Certified correlations of a spin-(½, ½, 3/2, 1) Heisenberg branched chain with four sites and one pendant spin per cell

Each cell n ∈ ℤ has spins aₙ, bₙ, cₙ and dₙ of lengths ½, ½, 3/2 and 1 (ħ = 1), and

H = Σₙ [aₙ·bₙ + aₙ·aₙ₊₁ + bₙ·cₙ + cₙ·dₙ].

Bound the mean of O = dₙ·aₙ₊₁, averaged over n, in every ground state, and then other correlations.

Bounds, including those on probabilities, are rounded outwards (lower ones down, upper ones up). Widths and probabilities come from the printed bounds.

The spectrum of O runs from −1 to 0.5. A matrix-product state of bond dimension χ = 48 has energy at most U = −4.285 per cell. A ground state of H is a trial state for H + tΣₙO, so if that operator's energy is at least L(t), then t⟨O⟩ ≥ L(t) − U.

For t = 1, that operator is the sum of the translates of

K = a₁·b₁ + a₁·a₂ + b₁·c₁ + c₁·d₁ + d₁·a₂.

For total spin 0, with a₁ + b₁ and a₁ + b₁ + c₁ of lengths (1, ½), (0, 3/2) or (1, 3/2), the matrix is [[−15/4, −√3/6, √5/2], [−√3/6, −11/4, √15/3], [√5/2, √15/3, −7/4]]. The lowest sectors of K begin at −4.649 for total spin 0, −4.264 for 1 and −2.619 for 2. The lowest is a root of 64λ³ + 528λ² + 1196λ + 579. So ⟨O⟩ ≥ (−4.649 + 4.285)/1 ≥ −0.364.

For t = −2, take

K = 0.45 a₁·b₁ + 0.55 a₂·b₂ + a₁·a₂ + b₁·c₁ + c₁·d₁ − 2 d₁·a₂.

The lowest sectors of K begin at −5.208 for total spin ½, −4.448 for 3/2 and −3.174 for 5/2. So ⟨O⟩ ≤ (−5.208 + 4.285)/(−2) ≤ 0.462.

Averaged over translations, any state's density matrix on the consecutive sites a₁, b₁, c₁, d₁, a₂, b₂, c₂, d₂ (written a₁…d₂) has equal marginals on its first and last four spins. Minimizing the energy over all such matrices, at round values of t picked with hindsight from the optimization below, gives:

t | L(t) | ⟨O⟩
−5 | −6.480 | ≤ 0.439
−2 | −5.141 | ≤ 0.428
−1 | −4.784 | ≤ 0.499
0.5 | −4.542 | ≥ −0.514
1 | −4.618 | ≥ −0.333
2 | −5.195 | ≥ −0.455

With t optimized for each side (in places only coarsely), and shown rounded, the interval closes as follows. Each row rests on separate certificates, which are not printed. Widths are fractions of the operator's spectral range.

best cluster tried of each length, by L(0) | L(0) | best t found (lower, upper) | ⟨O⟩ | width | time
a₁…a₂ | −4.591 | 1.012, −4.9 | −0.364 to 0.488 | 57% | 0.8 s
a₁…b₂ | −4.563 | 1.061, −2.96 | −0.361 to 0.455 | 54% | 0.2 s
a₁…c₂ | −4.562 | 1.068, −2.56 | −0.336 to 0.425 | 51% | 0.3 s
a₁…d₂ | −4.562 | 1.079, −2.56 | −0.331 to 0.425 | 50% | 1 s

Without any U, a₁…d₂ allows −1 to 0.5; with U = −2.74999 (χ = 1), −1 to 0.5; with U = −3.785 (χ = 2), −0.696 to 0.5; with U = −4.159 (χ = 4), −0.439 to 0.464.

The same method bounds other means. The last two columns, from the density matrix that gives L(0) and from the trial state, are uncertified.

operator | spectral range | proved on a₁…d₂ | width | at L(0) | trial state
aₙ·bₙ | 1 | −0.470 to 0.126 | 60% | −0.133 | −0.199
aₙ·aₙ₊₁ | 1 | −0.75 to −0.363 | 39% | −0.709 | −0.404
bₙ·cₙ | 2 | −1.25 to −0.841 | 20% | −1.221 | −1.188
cₙ·dₙ | 4 | −2.5 to −2.211 | 7.2% | −2.499 | −2.494
(cₙ·dₙ)² | 5.25 | 5.243 to 6.25 | 19% | 6.246 | 6.231
dₙ·aₙ₊₁ | 1.5 | −0.331 to 0.425 | 50% | 0.115 | 0.118
aₙ·cₙ | 2 | −0.392 to 0.677 | 53% | 0.224 | 0.330
bₙ·dₙ | 1.5 | 0.300 to 0.5 | 13% | 0.491 | 0.484
cₙ·aₙ₊₁ | 2 | −0.823 to 0.359 | 59% | −0.243 | −0.233

These averages over n have consequences. The spins aₙ and aₙ₊₁ are entangled for at least some n, as −0.363 < −0.25, the limit for separable states, and form a singlet with mean probability 61.3 to 100.0%. The spins bₙ and cₙ are entangled for at least some n, as −0.841 < −0.75. The spins cₙ and dₙ are entangled for at least some n, as −2.211 < −1.5. The signs of ⟨aₙ·bₙ⟩, ⟨dₙ·aₙ₊₁⟩, ⟨aₙ·cₙ⟩ and ⟨cₙ·aₙ₊₁⟩ stay open.